A renormalized lower bound for the spin-½ XYZ chain with off-diagonal exchange

Each site n ∈ ℤ has a spin Sₙ of length ½ (ħ = 1), and

H = Σₙ [SˣₙSˣₙ₊₁ + 0.5 SʸₙSʸₙ₊₁ + 0.2 SᶻₙSᶻₙ₊₁ + 0.25 (SᶻₙSˣₙ₊₁ + SˣₙSᶻₙ₊₁)].

Bound the ground-state energy per site, e, by consistent marginals that a matrix-product tensor compresses.

Bounds are rounded outwards (lower ones down, upper ones up). Gaps come from the printed numbers.

Turning every second spin by π about y makes the summand −SˣₙSˣₙ₊₁ + 0.5 SʸₙSʸₙ₊₁ − 0.2 SᶻₙSᶻₙ₊₁ − 0.25 (SᶻₙSˣₙ₊₁ + SˣₙSᶻₙ₊₁), and all below is in that frame. Take the matrix-product state with A(↑) = [[8, −2], [−2, −1]] and A(↓) = [[6, 3], [3, −1]]. On the entries 11, 12, 22 of a symmetric M, its transfer map M → ΣAMAᵀ is [[100, 4, 13], [2, −1, −1], [13, −2, 2]], with leading eigenvalue 101.76. Contracting with the fixed point [[0.885, 0.016], [0.016, 0.115]] (shown rounded) on both sides gives ⟨SˣₙSˣₙ₊₁⟩ = 0.22302, ⟨SʸₙSʸₙ₊₁⟩ = −0.06361, ⟨SᶻₙSᶻₙ₊₁⟩ = 0.06991, ⟨SᶻₙSˣₙ₊₁⟩ = 0.04202 and ⟨SˣₙSᶻₙ₊₁⟩ = 0.04202, so e ≤ −0.2898. Bond dimension χ = 32 gives e ≤ −0.290798. The best product state found has −0.267925, which puts the correlation energy at about 0.022873. Gaps to −0.290798, in brackets below, are fractions of that.

Minimizing the energy over density matrices of a window whose left and right marginals agree gives e ≥ −0.42501 on 2 sites (587%), −0.309 on 3 (80%), −0.309 on 4 (80%), −0.2960 on 5 (23%), −0.2960 on 6 (23%) and −0.2927 on 7 (8.3%), the last in 3 s.

Beyond six sites, keep only ω = (1⊗W⊗1)ρ(1⊗W⊗1)ᵀ, of side 4χ², where W sends the inner spins to the product of their matrices: ↑↑ → [[68, −14], [−14, 5]], ↑↓ → [[42, 26], [−15, −5]], ↓↑ → [[42, −15], [26, −5]], ↓↓ → [[45, 15], [15, 10]], and so on. If R and L multiply in one more spin's matrix on the right and on the left, the next length's ω′ ⪰ 0 has tr_right ω′ = (1⊗R)ω(1⊗R)ᵀ and tr_left ω′ = (L⊗1)ω(L⊗1)ᵀ. The true state meets all these conditions whatever the tensor, so each entry below is a lower bound on e. A column ends when it stalls, closes the gap or grows costly.

sites | side of ρ | the tensor above | a χ = 3 tensor with energy −0.290765 | a χ = 4 tensor with energy −0.290787
8 | 256 | −0.2927 (8.3%), 0.2 s | −0.2927 (8.3%), 0.6 s | −0.2927 (8.3%), 3 s
12 | 4096 | −0.2921 (5.7%), 0.4 s | −0.29115 (1.5%), 2 s | −0.29111 (1.4%), 15 s
16 | 65536 | −0.2921 (5.7%), 0.6 s | −0.29096 (0.71%), 3 s | −0.290888 (0.39%), 27 s
24 | 2²⁴ | not run | −0.29093 (0.58%), 5 s | −0.290855 (0.25%), 56 s
32 | 2³² | not run | −0.29093 (0.58%), 7 s | not run

Compression leaves a gap of 0.000057 at best in this table, 33 times smaller than the 0.001902 of seven full sites. A random χ = 2 tensor gives −0.2922 (6.1%) on 12 sites. Altogether −0.290855 ≤ e ≤ −0.290798. The lower bound comes from the table's entry for 24 sites and χ = 4, and the upper from the state with χ = 32, by separate certificates that are not printed.

uncertified mean, in the turned frame | optimum on 24 sites, χ = 4 | a trial state of large χ
SˣₙSˣₙ₊₁ | 0.2166 | 0.2168
SʸₙSʸₙ₊₁ | −0.0737 | −0.0731
SᶻₙSᶻₙ₊₁ | 0.0819 | 0.0814
SᶻₙSˣₙ₊₁ | 0.0421 | 0.0423
SˣₙSᶻₙ₊₁ | 0.0421 | 0.0423